He₂³⁺ at a bond length of 1.5 in a trap: a moment bootstrap for the energy, and which identities to add

An electron moves around two fixed nuclei on the z axis: A, of charge 2, at z = −0.75, and B, of charge 2, at z = 0.75. Its distances are a from A, b from B and r from the origin. A harmonic trap of frequency 4 is centred on the origin. E is the ground-state energy. In atomic units, without the constant Coulomb energy between A and B,
  H = −∇²/2 + V, with V = −2/a − 2/b + 8r².
A large variational calculation gives E ≈ 0.54166 (computed). The task is to prove a lower bound without a basis set.

Use the prolate spheroidal coordinates λ = 2(a + b)/3 and μ = 2(a − b)/3, and let p = λ² − μ², so that λ ≥ 1, −1 ≤ μ ≤ 1 and V = 9(−1 + λ² + μ²)/2 − 16λ/(3p). The lowest state is unique and has no nodes, so it is a function of λ and μ that is even in μ. With Δ = ∇²,
  |∇λ|² = 16(λ² − 1)/(9p), |∇μ|² = 16(1 − μ²)/(9p), ∇λ·∇μ = 0, Δλ = 32λ/(9p), Δμ = −32μ/(9p).

Let ψ be the lowest state, ⟨X⟩ the mean of X with weight |ψ|², and g = ∇ ln ψ. For any function f, ⟨f(H − E)⟩ = 0, which after integrating by parts reads
  ⟨f|g|²/2 + f(V − E) − Δf/4⟩ = 0.
For any vector field Y, integrating by parts gives
  ⟨Y·g + div Y/2⟩ = 0,
where div(h∇v) = ∇h·∇v + hΔv. Here Y and ∇f must stay bounded near the charges, have no jumps, and grow at most like a power, so that no boundary term is left. The bootstrap keeps a few of these identities, forgets that they come from a wave function, and allows any probability distribution of the configuration and of g that satisfies them. The bound is the lowest energy of any allowed distribution. An identity that this distribution already satisfies can't improve it alone. One that it violates may not either, if other distributions tie with it. To prove a bound, add the identities with multipliers, so that f and Y become sums. Completing the square in g gives
  ⟨f(V − E) − Δf/4 + div Y/2 − |Y|²/(2f)⟩ ≤ 0, provided that f ≥ 0.
So if the function in these brackets is nowhere negative with E₀ in place of E, then (E − E₀)⟨f⟩ ≥ 0, and E ≥ E₀. “Proved” means that this was verified rigorously for all configurations by Bernstein subdivision. Proved bounds are rounded down, and the gaps and their percentages come from the bounds and E as printed. Limits are for ε → 0⁺, and a vanishing probability can still add to a mean that is large there. The distributions are rounded, so they meet even the kept identities only to within about 3% of their terms.

Each round scans a list of 26 simple identities for single additions, taking each f with its matching Y. It also looks for groups, by adding all the identities up to some degree and, if they gain, dropping the least useful in turn. It sets aside additions that gain too little, are numerically doubtful, or would bring more than 6 new identities or 17 in all. Of the rest it keeps the one with the largest estimate of ln(old gap/new gap)/(n + 1), even if another has a better bound. Here n is the number of identities added, and the gap is to the computed E. Any other additions shown are picked afterwards, and only if their bounds are worse and don't nearly tie. The tests on the distributions also come afterwards, and play no part in the choice.

Start with (1) and (2):
  (1) f = 1: ⟨|g|²⟩/2 + 9⟨−1 + λ² + μ²⟩/2 − 16⟨λ/p⟩/3 − E = 0.
  (2) Y = ∇λ: ⟨∇λ·g⟩ + 16⟨λ/p⟩/9 = 0.
With f = 1 and Y = 3.3∇λ, E ≥ −1.9 is proved, which leaves a gap of 2.4 to the computed E.
The allowed distribution with the lowest energy is about this one (computed), which no wave function has:
  probability 1 at λ = 1.162, μ = 1 (on the axis, 0.12 from B), with g = −3.3∇λ

Round 1. Some of the candidate identities, tested on this distribution with E = −1.9:
  (3) Y = λ∇λ: ⟨λ∇λ·g⟩ + 8⟨λ²/p⟩/3 − 8⟨1/p⟩/9 = 0.
    Here the left side is −6.8 + 10.3 − 2.5 ≈ 1.0.
  (4) Y = μ∇μ: ⟨μ∇μ·g⟩ + 8⟨1/p⟩/9 − 8⟨μ²/p⟩/3 = 0.
    Here the left side is 0 + 2.54 − 7.61 ≈ −5.07.
Adding identities to those kept so far would give (computed):
  (3): E ≥ −0.13
  (4): E ≥ −0.65
Keep (3). With f = 1 and Y = (1.06 + 1.94λ)∇λ, E ≥ −0.13 is proved, which leaves a gap of 0.67.
The allowed distribution with the lowest energy is about this one (computed), which no wave function has:
  probability 1 at λ = 1.3, μ = 1 (on the axis, 0.23 from B), with g = −3.58∇λ
  probability 3.4ε at λ = 1 + ε, μ = 1 (at B), with g = −3∇λ

Round 2. Some of the candidate identities, tested on this distribution with E = −0.13:
  (4) as above.
    Here the left side is 0 + 2.80 − 8.40 ≈ −5.60.
  (5) Y = μ³∇μ: ⟨μ³∇μ·g⟩ + 8⟨μ²/p⟩/3 − 40⟨μ⁴/p⟩/9 = 0.
    Here the left side is 0 + 8.4 − 14.0 ≈ −5.6.
  (6) f = λ²: ⟨λ²|g|²⟩/2 + 8⟨1/p⟩/9 − 8⟨λ²/p⟩/3 − 16⟨λ³/p⟩/3 − 9⟨λ²⟩/2 + 9⟨λ⁴⟩/2 + 9⟨λ²μ²⟩/2 − E⟨λ²⟩ = 0.
    Here the left side is 19.3 + 2.8 − 11.1 − 26.0 − 7.6 + 12.9 + 7.6 + 0.2 ≈ −1.9.
  (7) Y = λ²∇λ: ⟨λ²∇λ·g⟩ + 32⟨λ³/p⟩/9 − 16⟨λ/p⟩/9 = 0.
    Here the left side is −10.8 + 17.4 − 6.4 ≈ 0.2.
Adding identities to those kept so far would give (computed):
  (4) and (5): E ≥ 0.51
  (6) and (7): E ≥ −0.10
  (5): E ≥ −0.03
  (4): E ≥ −0.04
Keep (4) and (5). With f = 1 and Y = (0.884 + 2λ)∇λ + (0.844μ − 0.96μ³)∇μ, E ≥ 0.512 is proved, which leaves a gap of 0.030.
The allowed distribution with the lowest energy is about this one (computed), which no wave function has:
  probability 0.476 at λ = 1.305, μ = 0.4 (0.68 from B), with g = −3.49∇λ − 0.28∇μ
  probability 0.43 at λ = 1, μ = 0.4 (between A and B, 0.45 from B), with g = −2.88∇λ − 0.28∇μ
  probability 0.094 at λ = 1.306, μ = 1 (on the axis, 0.23 from B), with g = −3.5∇λ + 0.12∇μ

Round 3. Some of the candidate identities, tested on this distribution with E = 0.512:
  (8) f = λ: ⟨λ|g|²⟩/2 − 8⟨λ/p⟩/9 − 16⟨λ²/p⟩/3 + 9⟨λ(−1 + λ² + μ²)⟩/2 − E⟨λ⟩ = 0.
    Here the left side is 4.45 − 0.97 − 6.74 + 3.66 − 0.60 ≈ −0.20.
  (9) f = μ²: ⟨μ²|g|²⟩/2 − 8⟨1/p⟩/9 + 8⟨μ²/p⟩/3 − 16⟨λμ²/p⟩/3 − 9⟨μ²⟩/2 + 9⟨λ²μ²⟩/2 + 9⟨μ⁴⟩/2 − E⟨μ²⟩ = 0.
    Here the left side is 1.41 − 0.85 + 0.71 − 1.71 − 1.08 + 1.61 + 0.53 − 0.12 ≈ 0.50.
  (10) Y = μ²∇λ: ⟨μ²∇λ·g⟩ + 16⟨λμ²/p⟩/9 = 0.
    Here the left side is −0.800 + 0.569 ≈ −0.231.
  (11) Y = λμ∇μ: ⟨λμ∇μ·g⟩ + 8⟨λ/p⟩/9 − 8⟨λμ²/p⟩/3 = 0.
    Here the left side is −0.153 + 0.968 − 0.854 ≈ −0.039.
  (12) Y = μ⁵∇μ: ⟨μ⁵∇μ·g⟩ + 40⟨μ⁴/p⟩/9 − 56⟨μ⁶/p⟩/9 = 0.
    Here the left side is −0.004 + 0.685 − 0.850 ≈ −0.169.
  (13) f = λ³: ⟨λ³|g|²⟩/2 − 8⟨λ(λ² − 1)/p⟩/3 − 8⟨λ³/p⟩/3 − 16⟨λ⁴/p⟩/3 + 9⟨λ³(−1 + λ² + μ²)⟩/2 − E⟨λ³⟩ = 0.
    Here the left side is 7.57 − 1.08 − 3.98 − 9.57 + 6.03 − 0.87 ≈ −1.90.
  (14) Y = λ³∇λ: ⟨λ³∇λ·g⟩ + 40⟨λ⁴/p⟩/9 − 8⟨λ²/p⟩/3 = 0.
    Here the left side is −4.29 + 7.97 − 3.37 ≈ 0.31.
Adding identities to those kept so far would give (computed):
  (8): no gain (meaning under about 1% of what is left to gain)
  (9) and (10): E ≥ 0.5162
  (11): no gain
  (12): E ≥ 0.5313
  (13) and (14): E ≥ 0.5197
Keep (12). With f = 1 and Y = (0.8707 + 2.01λ)∇λ + (0.841μ − 0.84μ³ − 0.15μ⁵)∇μ, E ≥ 0.531 is proved, which leaves a gap of 0.011.
The allowed distribution with the lowest energy is about this one (computed), which no wave function has:
  probability 0.572 at λ = 1.306, μ = 0.32 (0.74 from B), with g = −3.5∇λ − 0.24∇μ
  probability 0.28 at λ = 1, μ = 0.31 (between A and B, 0.52 from B), with g = −2.88∇λ − 0.24∇μ
  probability 0.095 at λ = 1.304, μ = 0.85 (0.34 from B), with g = −3.49∇λ − 0.13∇μ
  probability 0.053 at λ = 1, μ = 0.86 (between A and B, 0.11 from B), with g = −2.88∇λ − 0.12∇μ

Round 4. Some of the candidate identities, tested on this distribution with E = 0.531:
  (8) as above.
    Here the left side is 4.58 − 0.98 − 6.86 + 3.81 − 0.64 ≈ −0.09.
  (6) as above.
    Here the left side is 6.0 + 0.9 − 3.4 − 8.1 − 6.6 + 10.2 + 1.3 − 0.8 ≈ −0.5.
  (7) as above.
    Here the left side is −3.39 + 5.42 − 1.97 ≈ 0.06.
Adding identities to those kept so far would give (computed):
  (8): no gain
  (6) and (7): E ≥ 0.5373
Keep (6) and (7). Leaving one of them out would give, for example (computed):
  (6) alone: no gain
With f = 1 + 0.0076λ² and Y = (0.9987 + 1.774λ + 0.14λ²)∇λ + (0.85μ − 0.847μ³ − 0.15μ⁵)∇μ, E ≥ 0.5371 is proved, which leaves a gap of 0.0046.
The allowed distribution with the lowest energy is about this one (computed), which no wave function has:
  probability 0.785 at λ = 1.255, μ = 0.31 (0.71 from B), with g = −3.4∇λ − 0.24∇μ
  probability 0.12 at λ = 1, μ = 0.36 (between A and B, 0.48 from B), with g = −2.89∇λ − 0.26∇μ
  probability 0.077 at λ = 1, μ = 0.86 (between A and B, 0.11 from B), with g = −2.89∇λ − 0.12∇μ
  probability 0.018 at λ = 2.06, μ = 0 (in the midplane), with g = −5.08∇λ

Round 5. Some of the candidate identities, tested on this distribution with E = 0.5371:
  (14) as above.
    Here the left side is −4.73 + 8.12 − 3.43 ≈ −0.04.
  (8) as above.
    Here the left side is 4.63 − 0.99 − 6.87 + 3.84 − 0.65 ≈ −0.04.
  (10) as above.
    Here the left side is −0.177 + 0.534 ≈ 0.357.
Adding identities to those kept so far would give (computed):
  (14): E ≥ 0.5377
  (8): E ≥ 0.5380
  (10): E ≥ 0.5379
Keep (8). With f = 1 − 0.02λ + 0.0089λ² and Y = (0.99265 + 1.7476λ + 0.11λ²)∇λ + (0.8324μ − 0.826μ³ − 0.15μ⁵)∇μ, E ≥ 0.5379 is proved, which leaves a gap of 0.0038.
One more round was tried, but did not end in a better proved bound.

With 9 identities, the gap is 0.15% of the first one.